Contact forces on a line: energy bounds for AABB and AAABB with masses 2 : 3

Particles on a continuous line, at zero total momentum, have H = Σpᵢ²/2mᵢ − Σgᵢⱼ δ(xᵢ − xⱼ), with ħ = 1, masses m_A = 2 and m_B = 3, and couplings g_AA = 3, g_AB = 2 and g_BB = 1. Like particles are bosons. Bound the bottom E of the spectrum of AABB and AAABB, and test its stability.

Bounds given as decimals are rounded outwards (lower ones down, upper ones up), and decimal values of ε down. Percentages come from the printed numbers.

Pairs. If the kinetic energy is shared out as Σaᵢⱼpᵢⱼ², with pᵢⱼ conjugate to xᵢ − xⱼ, each attractive pair contributes at least −g²/4a. With μ the reduced mass, the naive a = 1/[2μ(N − 1)], for N particles, drops the pairs' overall motion, and Hall and Post's a = (mᵢ + mⱼ)/(2μΣm) does not. Their optimized version also mixes spectators' momenta into each pᵢⱼ (particles are numbered alphabetically). Percentages are gaps to the best upper bound, relative to its size.
For AABB, the attractive pairs AA, AB and BB get a = (1/6, 5/36, 1/9) and E ≥ −27/2 + 4 × (−36/5) − 9/4 = −891/20 (84%), or a = (1/5, 5/24, 1/5) and E ≥ −45/4 + 4 × (−24/5) − 5/4 = −317/10 (31%). With p₁₂ = (p₁ − p₂)/2, p₁₃ = (p₁ − p₃)/2 and p₃₄ = (p₃ − p₄)/2, the shares can be a = (0.2916, 0.2083, 0.1250), rounded down, and E ≥ −28.92 (20%).
For AAABB, the attractive pairs AA, AB and BB get a = (1/8, 5/48, 1/12) and E ≥ 3 × (−18) + 6 × (−48/5) − 3 = −573/5 (104%), or a = (1/6, 25/144, 1/6) and E ≥ 3 × (−27/2) + 6 × (−144/25) − 3/2 = −1914/25 (37%). With p₁₂ = (p₁ − p₂)/2, p₁₄ = (p₁ − p₄)/2 and p₄₅ = (p₄ − p₅)/2, the shares can be a = (0.22666, 0.16000, 0.093333), rounded down, and E ≥ −69.96 (25%).

Orderings. Cut space into the orderings of the particles, and split each contact's g into shares y and y′ for the two orderings that meet there. In one ordering, give the particles numbers u that step up by y from left to right. Completing the squares |∂ᵢΨ + 2mᵢuᵢΨ|², with Σmu shifted to 0, absorbs those shares and leaves the energy ε = −2[Σmu² − (Σmu)²/Σm], so E ≥ min ε. One choice is y = g/2. Another is Barta's, 2mᵢuᵢ = −∂ᵢ ln ψ for ψ = exp(−Σκᵢⱼ|xᵢ − xⱼ|) with κ = μg, and then ε is ψ's local energy. Mirror images are counted together.
For AABB, κ = 3 (AA), 12/5 (AB) and 3/2 (BB).
ordering | ε for y = g/2 | 2mu from ψ | its ε
AABB | −489/20 | −39/5, −9/5, 33/10, 63/10 | −489/20
ABAB | −124/5 | −39/5, −3/2, 3, 63/10 | −489/20
ABBA | −53/4 | −39/5, −3/2, 3/2, 39/5 | −31.17
BAAB | −165/4 | −63/10, −3, 3, 63/10 | −17.73
Halving is limited by BAAB, where u = (0, 1, 5/2, 7/2) and E ≥ −2[205/4 − (35/2)²/10] = −165/4 (71%). Barta's choice is limited by ABBA, and gives E ≥ −31.17 (29%).
For AAABB, κ = 3 (AA), 12/5 (AB) and 3/2 (BB).
ordering | ε for y = g/2 | 2mu from ψ | its ε
AAABB | −513/8 | −54/5, −24/5, 6/5, 57/10, 87/10 | −53.31
AABAB | −341/6 | −54/5, −24/5, 9/10, 6, 87/10 | −56.67
AABBA | −923/24 | −54/5, −24/5, 9/10, 39/10, 54/5 | −267/4
ABAAB | −1595/24 | −54/5, −39/10, 0, 6, 87/10 | −53.31
ABABA | −44 | −54/5, −39/10, 0, 39/10, 54/5 | −63.39
BAAAB | −93 | −87/10, −6, 0, 6, 87/10 | −43.23
Halving is limited by BAAAB, where u = (0, 1, 5/2, 4, 5) and E ≥ −2[243/2 − 30²/12] = −93 (66%). Barta's choice is limited by AABBA, and gives E ≥ −267/4 (19%).

Best shares. Maximizing min ε, with y + y′ ≥ g at each contact, is a convex problem, whose solution is rounded here. The last column compares its multipliers with the orderings' probabilities in the best one-term trial state, each rounded so that they add up to 1. For AABB:
ordering | y | ε | probability
AABB | 1.5, 0.99, 0.5 | −24.26 | 0.335 / 0.331
ABAB | 1.467, 1.01, 0.536 | −24.26 | 0.334 / 0.334
ABBA | 1.464, 0.5, 1.464 | −24.26 | 0.171 / 0.151
BAAB | 0.533, 1.5, 0.533 | −24.26 | 0.160 / 0.184
So E ≥ −24.26 (0.46%, 0.05 s).
For AAABB:
ordering | y | ε | probability
AAABB | 1.5, 1.5, 0.75, 0.5 | −56.25 | 0.199 / 0.202
AABAB | 1.5, 1.229, 1.25, 0.294 | −56.29 | 0.201 / 0.202
AABBA | 1.5, 1.233, 0.5, 1.706 | −56.25 | 0.204 / 0.193
ABAAB | 1.715, 0.771, 1.5, 0.287 | −56.26 | 0.199 / 0.201
ABABA | 1.713, 0.767, 0.767, 1.713 | −56.27 | 0.102 / 0.097
BAAAB | 0.285, 1.5, 1.5, 0.285 | −56.24 | 0.095 / 0.105
So E ≥ −56.29, and with six decimals in y, E ≥ −56.26 (0.36%, 0.03 s).

Upper bounds. The state exp(−Σ c × gap between neighbours) is continuous if each rate c depends only on the two groups that the gap separates, and an ordering then has weight Π1/c, as does its mirror image.
For AABB, ψ has c = 39/5 (A|ABB), 63/10 (B|AAB), 48/5 (AA|BB) and 93/10 (AB|AB), and the weighted mean of its unrounded ε gives E ≤ −23.96. Rates (7.5, 6.8, 9.6, 9.5) give −24.10, and a sum of six such terms gives −24.15 (1.3 s).
For AAABB, ψ has c = 54/5 (A|AABB), 87/10 (B|AAAB), 78/5 (AA|ABB), 147/10 (AB|AAB) and 72/5 (BB|AAA), and the weighted mean of its unrounded ε gives E ≤ −55.69. Rates (10, 9.6, 15, 15, 15) give −55.89, and a sum of six such terms gives −56.06 (1.3 s).

Result. The same method bounds the fragments, whose energies are the break-up thresholds. For AABB, −24.26 ≤ E ≤ −24.15. The thresholds obey E(AAB) ≥ −12.32, E(ABB) ≥ −7.26, E(BB) + E(AA) ≥ −5.25 and E(AB) + E(AB) ≥ −4.80, so AABB is stable by at least 11. For AAABB, −56.26 ≤ E ≤ −56.06. The thresholds obey E(AAAB) ≥ −34.23, E(AABB) ≥ −24.26, E(AAA) + E(BB) ≥ −18.75 and E(AAB) + E(AB) ≥ −14.72, and the rest are no lower than the last, so AAABB is stable by at least 21.